Gap at charge neutrality of a Dirac cone in a centred rectangular superlattice with plane group c2mm

In the infinite plane, H = σ·p + U + mσz with p = −i∇ and

U = 0.3 C₂
m = 0.1 + 0.4 C₁
C₁ = cos x cos y
C₂ = cos 2y

The coordinates are the phases of the reciprocal basis vectors b₁ and b₂, the second anticlockwise of the first, and energies are in units of ħ|b₁| times the cone's velocity. Reciprocal vectors G = (h, j) have integer entries with h + j even, and |G|² = h² + 0.75j². Number the bands in order as …, −1, 1, …, continuing from the bare cones. Bound Δ = min E₁(k) − max E₋₁(k).

Bounds, including those on ‖W‖ and |k| below, are rounded outwards (lower ones down, upper ones up). Percentages and bounds on Δ come from the printed numbers.

Subdivision and term-by-term estimates bound the two entries of W = U + mσz: −0.27 ≤ 0.1 + 0.4 C₁ + 0.3 C₂ ≤ 0.8 and −0.47 ≤ −0.1 − 0.4 C₁ + 0.3 C₂ ≤ 0.6. So ‖W‖ ≤ 0.8.

H has no lowest level, so a truncated matrix A gives no bound by itself. In the window |E| < 0.94, and for |k| ≤ 0.875, an omitted wave keeps a margin d = |G| − 0.875 − 0.8 − 0.94. If every d is positive, the omitted block of H − E has an inverse between ±1/d, even while W is being switched on. So by the Schur complement, with N states kept, bands −1 and 1 lie between levels N/2 and N/2 + 1 of A − R and the same levels of A + R, where R = Σ W|p⟩⟨p|W/d over the omitted states. A bound counts only if it falls inside the window. Where a coarse search puts the edges:

states | least d | E₋₁ at Γ, in A | certified | E₁ at Γ, in A | certified
18 | (√7 − 0.875) − 1.74 ≈ 0.03 | −0.0956 | [−0.106, −0.084] | 0.0901 | [0.079, 0.103]
46 | (√15.75 − 0.875) − 1.74 ≈ 1.35 | −0.09555 | [−0.09556, −0.09554] | 0.09015 | [0.09015, 0.09016]

The lattice's symmetries, with the spin turned to match and time reversed for each reflection, leave 1/4 of the zone, a quadrilateral with corners Γ = (0, 0), (0, 1), (7/8, 0) and (1/8, 1).

k | bare cones | E₋₁ | E₁
Γ | 0, 0 | [−0.096, −0.095] | [0.090, 0.091]
(1/2, 1/2) | −0.66, 0.66 | [−0.564, −0.562] | [0.561, 0.562]
(0, 1) | −0.87, 0.87 | [−0.810, −0.809] | [0.812, 0.814]
(7/8, 0) | −0.88, 0.88 | [−0.770, −0.769] | [0.774, 0.775]

A is affine in k. On a triangle, the top Ritz value of A + R in the centre's states up to band −1 is convex, and so greatest at a corner. Six triangles give E₋₁ ≤ −0.020:

corners | top Ritz value there
Γ, (0, 1), (1/16, 1/2) | −0.020, −0.783, −0.437
Γ, (7/16, 0), (1/2, 1/2) | −0.025, −0.384, −0.543
Γ, (1/2, 1/2), (1/16, 1/2) | −0.026, −0.540, −0.401
(1/16, 1/2), (0, 1), (1/8, 1) | −0.435, −0.805, −0.763
(1/16, 1/2), (1/2, 1/2), (1/8, 1) | −0.427, −0.498, −0.732
(7/16, 0), (7/8, 0), (1/2, 1/2) | −0.410, −0.732, −0.499

For E₁, add to A − R a large multiple of the projector on the centre's states up to band −1. By its rank, the least eigenvalue is still at most the level that bounds E₁. That is concave, and so least at a corner. Six triangles give E₁ ≥ 0.015:

corners | least eigenvalue there
Γ, (0, 1), (1/16, 1/2) | 0.015, 0.783, 0.431
Γ, (7/16, 0), (1/2, 1/2) | 0.020, 0.379, 0.540
Γ, (1/2, 1/2), (1/16, 1/2) | 0.020, 0.540, 0.394
(1/16, 1/2), (0, 1), (1/8, 1) | 0.429, 0.808, 0.767
(1/16, 1/2), (1/2, 1/2), (1/8, 1) | 0.420, 0.496, 0.732
(7/16, 0), (7/8, 0), (1/2, 1/2) | 0.406, 0.741, 0.496

Conversely, E₋₁ ≥ −0.0955525 at Γ and E₁ ≤ 0.0901558 there too, so Δ ≤ 0.1857083. The slack is the distance to that, as a share of its size. Now bisect the worst cell repeatedly, each half keeping its parent's bound if that is better.

triangles | max E₋₁ ≤ | min E₁ ≥ | Δ ≥ | slack | time
6 + 6 | −0.020 | 0.015 | 0.035 | 81% | 53 ms
24 + 24 | −0.083 | 0.077 | 0.160 | 14% | 0.2 s
100 + 100 | −0.0955481 | 0.0901519 | 0.1857000 | 0.0045% | 1.0 s

So 0.1857000 ≤ Δ ≤ 0.1857083. Discarding the cells whose bounds rule them out puts the maximum within 0.0018 of Γ and the minimum within 0.0018 of Γ, up to symmetry.